Ground state of 13 particles with the Yukawa repulsion exp(−0.5r)/r in a 3D harmonic trap

13 identical classical particles move in 3 dimensions, each with the energy U = ρ²/2 at distance ρ from the centre. Each of the 78 pairs adds v = exp(−0.5r)/r, with r the straight-line distance. Enclose the lowest energy E₀ over all configurations.

Bounds, including the cost of any other n, are rounded outwards (lower ones down, upper ones up). Gaps come from the printed bounds.

The tangent in r² at r = 2.11 gives v ≥ 0.33457 − 0.038085r² (rounded outwards). As Σ_pairs r² ≤ 13 Σρ², each particle is left with U − 0.495105ρ² ≥ 0, and E₀ ≥ 26.09.

The best of 600 numerical descents (point group Ih), with its particles grouped by ρ, and with distances and energies from the unrounded positions:
particles | ρ | nearest r | ΣU | Σv within
1 | 0 | 1.556 | 0 | 0
12 | 1.556 | 1.556 | 14.5282 | 11.5140
Pairs between rows add 3.5421. The total, verified and rounded up, gives E₀ ≤ 29.5843.

Let K(x, x′) = Σ_m K_m(ρ, ρ′) P_m(cos γ), with Legendre polynomials of the angle γ at the centre. If each K_m is a positive semidefinite form in a few functions of ρ, then Σ_ij K, with i = j included, is a sum of squares. Subtracting it and sharing the one-body terms among the pairs gives E₀ ≥ 78 min [v − 2K(x, x′) + W(x) + W(x′)] with W = [U − K(x, x)]/12. With functions adapted to the trial configuration above, a semidefinite program picks K at sampled positions, and the minimum is then bounded rigorously on small cells, and far out by the growth of U. Its dual, the relaxed optimum, is a pair distribution that no configuration need have. The table gives its (uncertified) particle count and mean ρ in zones cut midway between the rows above. Gaps are relative to 13a|v′(a)| = 6.80, with a = 1.56 the median nearest distance.
functions for m = 0, 1, … | relaxed optimum | lower bound | gap | seconds
3 1 1 | 0.64 at 0.25, 12.36 at 1.45 | 27.65 | 28% | 6.7
4 2 1 1 1 | 0.02 at 0.31, 12.98 at 1.44 | 29.076 | 7.5% | 6.6
4 2 2 2 1 1 | 0.53 at 0.11, 12.47 at 1.53 | 29.5635 | 0.31% | 9.2
5 3 3 2 2 1 1 1 | 0.91 at 0.01, 12.09 at 1.55 | 29.5783 | 0.088% | 8.3
6 4 3 3 2 2 2 1 1 0 1 0 1 | 0.91 at 0.01, 12.09 at 1.55 | 29.5789 | 0.079% | 11

A harmonic costs nothing on a thin shell where its own sum vanishes. On the trial's largest row, the unrounded angles give Σ_ij P_m(cos γ) = 0, 0, 0, 0, 0, 63.36, 0, 0, 0, 18.97, 0, 49.35 for m = 1 to 12. Of the best kernel's gap of 0.0054 (with shares from unrounded values), 8% is the trial's Σ_ij K, led by m = 6 (8%). Passing from sampled positions to whole cells loses 22%, and the rest is pairs above the minimum.

The number n of particles with ρ < 0.75 is 1 in the trial and 0.91 in the best kernel's relaxed optimum. Once n is fixed, pairs with two, one or no particles there can have separate minima. For n = 1 a new kernel gives 12 × 0.3851197 + 66 × 0.3781838 ≥ 29.5815. One more kernel is made for n = 0 and one for n = 2 to 13 together (37 s in all), and each n takes the best bound from any kernel, the earlier ones included:
n | E, at least
0 | 29.6108
1 | 29.5815
2 | 29.7976
3 | 30.0305
4 to 13 | 30.2653
Every ground state thus has n = 1, and any other n costs at least 0.026 more. In all, 29.5815 ≤ E₀ ≤ 29.5843, a gap of 0.041% against the tangent's 51%.